The hyperfine ground state of an organic triplet with 7 nuclei

A spin 1, S₁, has H = Σ A S₁·I (model values, MHz) with 2 × ¹³C (I = 1/2, A = 60), 2 × ¹³C (I = 1/2, A = 24), 1 × ¹H (I = 1/2, A = −40) and 2 × ¹⁴N (I = 1, A = −50). Bound the lowest energy E₀.

Bounds are rounded outwards (lower ones down, upper ones up), term by term in the sums for δ. Errors come from the printed bounds.

E₀ is at least the sum of the minima of H's parts, and for spins a ≤ b a dot product lies between −a(b+1) and ab. Nucleus by nucleus, E₀ ≥ −2×60×(1/2)×(1 + 1) − 2×24×(1/2)×(1 + 1) − 40×1×(1/2) − 2×50×1×1 = −288.

Call the groups' total spins S₂ to S₅. A star of bonds has no sign problem, so by Perron–Frobenius the ground state has each at its largest size, K = 2×1/2 = 1 for S₂, 2×1/2 = 1 for S₃, 1/2 for S₄ and 2×1 = 2 for S₅. Lieb–Mattis gives its total spin, S = |1 + 1 − 1/2 − 2 − 1| = 3/2. The collinear state gives E₀ ≤ −1×(60×1 + 24×1 + 40×1/2 + 50×2) = −204, and group by group E₀ ≥ −60×1×(1 + 1) − 24×1×(1 + 1) − 40×1×(1/2) − 50×1×2 = −288.

Slice the couplings into nested layers, each with one coupling to a sum of spins S(…):
  36 S₁·S₂ ≥ −36×1×(1 + 1) = −72
  24 S₁·S(2,3) ≥ −24×1×(2 + 1) = −72
  −40 S₁·S₄ ≥ −40×1×(1/2) = −20
  −50 S₁·S₅ ≥ −50×1×2 = −100
So E₀ ≥ −264.

The negative couplings give at least −120, and the positive ones can be treated better. Split S₁ into 2 spins 1/2, and minimize each alone. For spin 1/2 and A > 0 the ground state has every group up and the central spin down, mixed with single flip-flops. Its energy is −ΣAK/2 − δ, where the secular equation reads δ = Σ A²K/(2ΣAK + 2δ − A). Here 2ΣAK = 168 and A²K = 60²×1 = 3600, 24²×1 = 576. The right side falls with δ, so upper and lower bounds alternate, starting from half the largest A:
  δ ≤ 30 gives δ ≥ 3600/168 + 576/204 ≥ 21.42 + 2.82 = 24.24
  δ ≥ 24.24 gives δ ≤ 3600/156.48 + 576/192.48 ≤ 23.01 + 3 = 26.01
  δ ≤ 26.01 gives δ ≥ 3600/160.02 + 576/196.02 ≥ 22.497 + 2.938 = 25.435
  δ ≥ 25.435 gives δ ≤ 3600/158.87 + 576/194.87 ≤ 22.661 + 2.956 = 25.617
So E₀ ≥ −120 − 2×(168/4 + 25.617) = −255.234.

From above, couple spins of sizes a and b to c (a ⊗ b → c), step by step. In a coupled state Sᵢ acts as gᵢS(X) (projection theorem), with g = 1 at first. Joining X to Y adds the energy G times the product S(X)·S(Y), where G = Σ A gᵢgⱼ over the bonds between them:
  Align S(1,4,5) to 7/2: g = 1/7 for spin 1/2, 2/7 for spin 1 and 4/7 for spin 2, inner bonds −40×0.5 − 50×2 = −120.
  Align S(2,3) to 2: g = 1/2.
  S(1,4,5) with S(2,3), 7/2 ⊗ 2 → 3/2: product (3.75 − 15.75 − 6)/2 = −9, G = 60×(2/7)×(1/2) + 24×(2/7)×(1/2) = 12, energy −108.
So E₀ ≤ −120 − 108 = −228, with S = 3/2.

Diagonalizing 40 states certifies −236.12 ≤ E₀ ≤ −236.11 MHz. Measured from the upper end, and relative to the 32.11 that it gains below the collinear state, the errors are 162% for nuclei, 162% for groups, 87% for layers, 60% for δ and 25% for the coupled state. At total Sᶻ = 3/2, ⟨Sᶻ⟩ ≈ 0.641 for S₁, −0.567 for S₂, −0.594 for S₃, 0.414 for S₄ and 1.606 for S₅.